Rydberg blockade on a king's graph with vacancies (16 atoms), at detuning Δ = 4

16 atoms sit on a square grid of spacing 1 (dots are empty):
  .  1  2  3  .
  4  5  6  .  7
  8  9 10 11 12
 13  . 14 15 16
A radius of 1.6 blockades 37 pairs. No such pair may be doubly excited. In units of half the Rabi frequency, H = −Σ σˣᵢ − Δk on the allowed configurations, where k counts excited atoms and Δ = 4. Bound the lowest energy E₀.

Bounds, including those on Hψ/ψ, ⟨k⟩ and the cliques' levels, are rounded outwards (lower ones down, upper ones up) unless marked ≈. Widths come from the printed bounds.

Keeping the blockade only inside the cliques {1,2,5,6}, {3,7}, {4,8,9}, {10,11,14,15}, {12,16}, {13} enlarges the space, which can only lower the energy. Each clique is then a superatom whose drive grows as √size, with lowest level −(4 + √(16 + 4×4))/2 > −4.829, −(4 + √(16 + 4×3))/2 > −4.646, −(4 + √(16 + 4×2))/2 > −4.45 and −(4 + √(16 + 4×1))/2 > −4.237, so E₀ ≥ −2×4.829 − 4.646 − 2×4.45 − 4.237 = −27.441.

Off-diagonal elements are ≤ 0, so E₀ ≥ min Hψ/ψ for any ψ > 0 (Barta). The N(k) configurations with k excitations leave at most F(k) atoms free to be excited. Take ψ = 1.7ᵏ. Then Hψ/ψ (last column) is lowest for an excited set that leaves the most free:
k | N | such a set | its free atoms | F | −k/1.7 − 4k − 1.7F ≥
0 | 1 | {} | {1…16} | 16 | −27.2
1 | 16 | {13} | {1…7,10,11,12,14,15,16} | 13 | −26.69
2 | 83 | {4,13} | {2,3,6,7,10,11,12,14,15,16} | 10 | −26.18
3 | 171 | {2,4,13} | {7,10,11,12,14,15,16} | 7 | −25.67
4 | 141 | {7,13,14,16} | {1,2,4,5,6} | 5 | −26.86
5 | 43 | {2,4,7,13,16} | {10,14} | 2 | −26.35
6 | 3 | {2,4,7,10,13,16} | {} | 0 | −27.53
So this ψ gives E₀ ≥ −27.53. From above, ψ = 8.6ᵏ weights the rows by N×73.96ᵏ, mostly k = 5 (16.1%) and k = 6 (83.2%). The unrounded weights give ⟨k⟩ ≥ 5.824, so E₀ ≤ −(4 + 2/8.6)⟨k⟩ ≤ −24.65.

Now let ψ be any function of k. Barta gives E₀ ≥ −26.94 if every ratio r(k) = ψ(k+1)/ψ(k) has F(k)r(k) ≤ 26.94 − 4k − k/r(k−1). Rounding each down:
  r(0) = 26.94/16 → 1.683
  r(1) = (26.94 − 4 − 1/1.683)/13 → 1.718
  r(2) = (26.94 − 8 − 2/1.718)/10 → 1.777
  r(3) = (26.94 − 12 − 3/1.777)/7 → 1.893
  r(4) = (26.94 − 16 − 4/1.893)/5 → 1.765
  r(5) = (26.94 − 20 − 5/1.765)/2 → 2.053
and finally 26.94 − 24 − 6/2.053 ≈ 0.017 ≥ 0. This is a tridiagonal eigenproblem with squared off-diagonals (k+1)F(k) = 16, 26, 30, 28, 25, 12. Rayleigh's upper bound replaces F(k) by its mean (k+1)N(k+1)/N(k), giving 16, 2²×83/16 ≈ 20.8, 3²×171/83 ≈ 18.5, 4²×141/171 ≈ 13.2, 5²×43/141 ≈ 7.62, 6²×3/43 ≈ 2.51.

Barta's and Rayleigh's bounds, each optimized separately, with parameters counted after symmetry and widths relative to the 1.7282 that driving provably gains below −24:
  ψ(k), from the two tridiagonal eigenvalues (6 parameters): [−26.9306, −24.6839], 130%
  a factor per excited atom (16 parameters, 0.1 s): [−26.1102, −25.7074], 23%
  × a function of k (21 parameters): [−25.9009, −25.7075], 11%
  × a factor per free atom (35 parameters, 0.3 s): [−25.7444, −25.7271], 1.0%
  × pair factors at distance 2 in the blockade graph (70 parameters, 0.9 s): [−25.7408, −25.7273], 0.78%
  eigenvector (all 458 configurations): [−25.7283, −25.7282]

With 70 parameters, the ψ found by minimizing ⟨H⟩ has min Hψ/ψ ≈ −27.60, while Barta's best ψ has ⟨H⟩ ≈ −25.7258.

Eigenvectors also give E₀ ≥ −24.3286 at Δ = 3.75 and −27.138 at 4.25. By concavity in Δ, the ground state's ⟨k⟩ lies between 4(25.7282 − 24.3286) = 5.5984 and 4(27.138 − 25.7282) = 5.6392. So a measurement finds one of the 3 maximum independent sets with probability ≥ ⟨k⟩ − 5 ≥ 0.5984 (numerically 0.68).